Building the Kantorovich potential of four electrons on 10 sites of a triangular lattice

A finite lattice model has four electrons, at most one per site. Along two unit vectors at 60°, the sites are A (1,0), B (2,0), C (1,1), D (2,1), E (3,1), F (0,2), G (1,2), H (2,2), J (3,2), K (0,3):

  A B
   C D E
  F G H J
   K

The Coulomb pair energy 120/r is rounded to w = 120, 69, 60, 45, 40, 35 at squared distances r² = 1, 3, 4, 7, 9, 12. The mean occupations are ρ = A 0.4, B 0.25, C 0.25, D 0.55, E 0.2, F 0.2, G 0.6, H 0.75, J 0.2, K 0.6. A plan is a mixture of configurations (lists of occupied sites) with these means, and V is the least mean repulsion of any plan. No quantum state with these occupations has less.

The pair energies are
    B   C   D   E   F   G   H   J   K
A 120 120  69  45  69  60  45  35  45
B     120 120  69  60  69  60  45  45
C         120  60 120 120  69  45  69
D             120  69 120 120  69  60
E                  45  69 120 120  45
F                     120  60  40 120
G                         120  60 120
H                             120  69
J                                  45

Given any potential u on the sites, call a configuration's repulsion minus its sum of u its net energy. If c is the lowest of the 210 net energies, averaging gives V ≥ c + Σ u_i ρ_i. Start from the Hartree potential Σ_{j≠i} w_ij ρ_j, rounded: u = A 225, B 292, C 354, D 337, E 308, F 317, G 349, H 290, J 259, K 245. The lowest is BEFG, with c = 432 − 292 − 308 − 317 − 349 = −834, so V ≥ −834 + 1187.55 = 353.55.

If every lowest configuration has at most k electrons in a set S, but ρ(S) > k, raising u on S by δ gains δ(ρ(S) − k), until a fuller configuration ties. Each step scans many sets for an S with a large gain. It lists the configurations that are lowest, then one that ties with them soonest and its present net energy.
1. S = DGHK has ρ = 2.5 but gets 1 from BEFG. CDJK has 2 there, at 408 − 354 − 337 − 259 − 245 = −787, so δ = 47. Now u = (225, 292, 354, 384, 308, 317, 396, 337, 259, 292), c = −881, V ≥ 424.05.
2. S = AH has ρ = 1.15 but gets none from BEFG, CDJK. CDHK has 1 there, at 507 − 354 − 384 − 337 − 292 = −860, so δ = 21. Now u = (246, 292, 354, 384, 308, 317, 396, 358, 259, 292), c = −881, V ≥ 448.2.
3. S = ABGHJK has ρ = 2.8 but gets 2 from BEFG, CDHK, CDJK. BFGH has 3 there, at 489 − 292 − 317 − 396 − 358 = −874, so δ = 7. Now u = (253, 299, 354, 384, 308, 317, 403, 365, 266, 299), c = −895, V ≥ 453.8.
4. S = DEGH has ρ = 2.1 but gets at most 2 from BEFG, BFGH, CDHK, CDJK. CEGH has 3 there, at 558 − 354 − 308 − 403 − 365 = −872, so δ = 23. Now u = (253, 299, 354, 407, 331, 317, 426, 388, 266, 299), c = −941, V ≥ 456.1.
5. S = GHJK has ρ = 2.15 but gets at most 2 from BEFG, BFGH, CDHK, CEGH. BGHK has 3 there, at 483 − 299 − 426 − 388 − 299 = −929, so δ = 12. Now u = (253, 299, 354, 407, 331, 317, 438, 400, 278, 311), c = −965, V ≥ 457.9.
6. S = AFJK has ρ = 1.4 but gets at most 1 from BFGH, BGHK, CDHK, CEGH. ADGJ has 2 there, at 413 − 253 − 407 − 438 − 278 = −963, so δ = 2. Now u = (255, 299, 354, 407, 331, 319, 438, 400, 280, 313), c = −967, V ≥ 458.7.
7. S = ACFGK has ρ = 2.05 but gets 2 from ADGJ, ADHK, BFGH, BGHK, CDHK. AEGK has 3 there, at 384 − 255 − 331 − 438 − 313 = −953, so δ = 14. Now u = (269, 299, 368, 407, 331, 333, 452, 400, 280, 327), c = −995, V ≥ 459.4.
8. S = EHJ has ρ = 1.15 but gets 1 from ADGJ, ADHK, AEGK, BFGH, BGHK, CDHK, CEGK. CEHK has 2 there, at 432 − 368 − 331 − 400 − 327 = −994, so δ = 1. Now u = (269, 299, 368, 407, 332, 333, 452, 401, 281, 327), c = −996, V ≥ 459.55.
9. S = DEGH has ρ = 2.1 but gets 2 from ADGJ, ADHK, AEGK, BFGH, BGHK, CDHK, CEGK, CEHK. ADGH has 3 there, at 534 − 269 − 407 − 452 − 401 = −995, so δ = 1. Now u = (269, 299, 368, 408, 333, 333, 453, 402, 281, 327), c = −998, V ≥ 459.65.
10. S = DEFGHJK has ρ = 3.1 but gets 3 from ADGH, ADGJ, ADHK, AEGH, AEGK, BFGH, BGHK, CDHK, CEGH, CEGK, CEHK. DFGJ has 4 there, at 478 − 408 − 333 − 453 − 281 = −997, so δ = 1. Now u = (269, 299, 368, 409, 334, 334, 454, 403, 282, 328), c = −1001, V ≥ 459.75.

The lowest configurations can now be mixed into ρ, and such a plan attains the bound:
probability | configuration | repulsion | sum of u
0.15 | ADHK | 69 + 45 + 45 + 120 + 60 + 69 = 408 | 1409
0.15 | BGHK | 69 + 60 + 45 + 120 + 120 + 69 = 483 | 1484
0.15 | CEHK | 60 + 69 + 69 + 120 + 45 + 69 = 432 | 1433
0.1 | ADGH | 69 + 60 + 45 + 120 + 120 + 120 = 534 | 1535
0.1 | ADGJ | 69 + 60 + 35 + 120 + 69 + 60 = 413 | 1414
0.1 | BFGH | 60 + 69 + 60 + 120 + 60 + 120 = 489 | 1490
0.1 | CDHK | 120 + 69 + 69 + 120 + 60 + 69 = 507 | 1508
0.1 | DFGJ | 69 + 120 + 69 + 120 + 40 + 60 = 478 | 1479
0.05 | AEGK | 45 + 60 + 45 + 69 + 45 + 120 = 384 | 1385
Hence V = 0.15·408 + 0.15·483 + 0.15·432 + 0.1·534 + 0.1·413 + 0.1·489 + 0.1·507 + 0.1·478 + 0.05·384 = 459.75, which is 133.95 below the mean field, Σ_{i<j} w_ij ρ_i ρ_j ≈ 593.7. Relative to that 133.95, the gap was 79% initially, 8.6% after step 2, 1.4% after step 5, 0.15% after step 8 and 0.075% after step 9.